Zero-range trimers of two identical ¹⁶⁸Er bosons and one ⁷Li atom

Two identical ¹⁶⁸Er bosons and one ⁷Li atom are at rest in the continuum, with orbital angular momentum L = 0. Units are such that ħ²/2m = 1/24 and 1. The ¹⁶⁸Er–⁷Li pairs alone have zero-range s-wave forces, which act only while the third particle's wave number q is below Λ = 1. The scattering length is a = −50, −200, −1000, ∞, 5000, 200 or 20. Enclose the trimers' energies E = −B.

Bounds and ranges are rounded outwards (lower ends down, upper ends up), with λ rounded up. Percentage excesses and successive ratios come from the printed bounds.

Counting levels. Below the dimer threshold, the number of levels under −B equals the number of eigenvalues above 1 of the Skorniakov–Ter-Martirosian kernel K(q, q′) on 0 < q < Λ (Birman–Schwinger). With k = ħ²/2m, a pair ij and its spectator l have kinetic energy κp² + νq², where κ = kᵢ + kⱼ and ν = kₗ + kᵢkⱼ/κ, and d(q) is the pair's inverse scattering amplitude. Passing a particle k from a pair κ to a pair κ′ contributes w/(π sin φ) times the Legendre function Q₀(z) = artanh(1/z), where sin φ = k/√(κκ′) and w counts the exchanges:
¹⁶⁸Er–⁷Li has κ = 25/24 and ν ≈ 0.08167, so d(q) = √(0.07840q² + (24/25)B) − 1/a;
w = 1 and sin φ ≈ 0.9600 give K ≈ 0.3316 Q₀[((25/24)q² + (25/24)q′² + B)/(2qq′)]/√(d(q) d(q′)).
These decimals are rounded, and everything is calculated from the unrounded κ, ν and sin φ.

Scale invariance. At B = 1/a = 0 and without the cut-off, K multiplies q^(is − 1/2) by 2w sinh(φs)/[s sin 2φ cosh(πs/2)]. At s = 0 and φ ≈ 1.2870 this becomes 2wφ/sin 2φ, which is at most λ = 4.788. It falls to 1 at s₀ ∈ [2.05990, 2.05991], so when every a is infinite there is an Efimov tower, with energy ratios tending to exp(2π/s₀) ≈ 21.12. Since Q₀ is positive and falls as B grows, Schur's test rules out levels below −B if d(q) ≥ λq√(ν/κ) for all q < Λ. Take a = ∞. The worst q is Λ, so B ≤ κ(λΛ√(ν/κ) + 1/a)² − νΛ² ≤ 1.80.

Sharper tests. A trace of K² or K⁴ below 1 also excludes levels. For two-sided bounds, K is interpolated at n Gauss points on each of about 8 panels (more at shallower depths). Analyticity bounds the error in the Hilbert–Schmidt norm by a δ ∝ 3⁻ⁿ, and no eigenvalue moves by more. For the lowest level:
test | B ≥ | B ≤ | its excess over the best lower bound | time
Schur's test | – | 1.80 | 2957% | <0.01 s
tr K² < 1 | – | 0.061060 | 3.7% | 0.08 s
tr K⁴ < 1 | – | 0.058921 | 0.072% | 0.07 s
n = 7, δ ≈ 0.072 | 0.049 | 0.072 | 22% | 0.09 s
n = 10, δ ≈ 0.0027 | 0.0584 | 0.0593 | 0.72% | 0.1 s
n = 14, δ ≈ 3.3×10⁻⁵ | 0.058873 | 0.058884 | 0.0089% | 0.1 s
n = 19, δ ≈ 1.4×10⁻⁷ | 0.05887875 | 0.05887886 | 0.00019% | 0.1 s
At that level K's largest eigenvalues in size are about 1.000, 0.188, 0.051, 0.016 and 0.006; all but the 1 are slack in the traces. As the depth below threshold shrinks, the three highest eigenvalues rise (uncertified; the trace runs over all, unrounded):
depth | first | second | third | tr K²
6 | 0.0128 | 3.7×10⁻⁵ | 1.6×10⁻⁷ | 0.0001642
0.6 | 0.1869 | 0.00951 | 0.00073 | 0.03502
0.06 | 0.9905 | 0.1853 | 0.0503 | 1.018
0.006 | 2.166 | 0.7084 | 0.2941 | 5.308
0.0006 | 3.023 | 1.354 | 0.6730 | 11.65
6×10⁻⁶ | 3.889 | 2.457 | 1.505 | 25.26
6×10⁻⁸ | 4.259 | 3.188 | 2.238 | 38.94

The spectrum, with n = 19 (14 for the last column) and up to five levels. Depths are measured from the threshold.
a | threshold B | depths of the levels | any other is shallower than
−50 | 0 | [0.05114, 0.05115]; [0.0006694, 0.0006695] | 8×10⁻¹³
−200 | 0 | [0.05690, 0.05691]; [0.001694, 0.001695]; [2.032×10⁻⁵, 2.033×10⁻⁵] | 8×10⁻¹³
−1000 | 0 | [0.05848, 0.05849]; [0.002026, 0.002027]; [7.958×10⁻⁵, 7.959×10⁻⁵]; [1.146×10⁻⁶, 1.147×10⁻⁶] | 8×10⁻¹³
∞ | 0 | [0.058878, 0.058879]; [0.0021135, 0.0021136]; [9.8854×10⁻⁵, 9.8859×10⁻⁵]; [4.6777×10⁻⁶, 4.6782×10⁻⁶]; [2.2147×10⁻⁷, 2.2150×10⁻⁷] | –
5000 | 4.167×10⁻⁸ | [0.05895, 0.05896]; [0.002131, 0.002132]; [0.0001028, 0.0001029]; [5.561×10⁻⁶, 5.562×10⁻⁶]; [4.098×10⁻⁷, 4.100×10⁻⁷] | –
200 | 2.604×10⁻⁵ | [0.06086, 0.06087]; [0.002544, 0.002545]; [0.0001950, 0.0001951]; [2.294×10⁻⁵, 2.295×10⁻⁵]; [1.837×10⁻⁶, 1.838×10⁻⁶] | –
20 | 0.002604 | [0.07771, 0.07772]; [0.005767, 0.005768]; [0.0006521, 0.0006523]; [2.258×10⁻⁶, 2.260×10⁻⁶] | 3×10⁻⁷
At a = ∞ successive ratios lie in [27.85, 27.86], [21.37, 21.39], [21.13, 21.14] and [21.11, 21.13], against the limit of about 21.12. At a = −50, −200 and −1000 the trimer is Borromean, as no pair binds.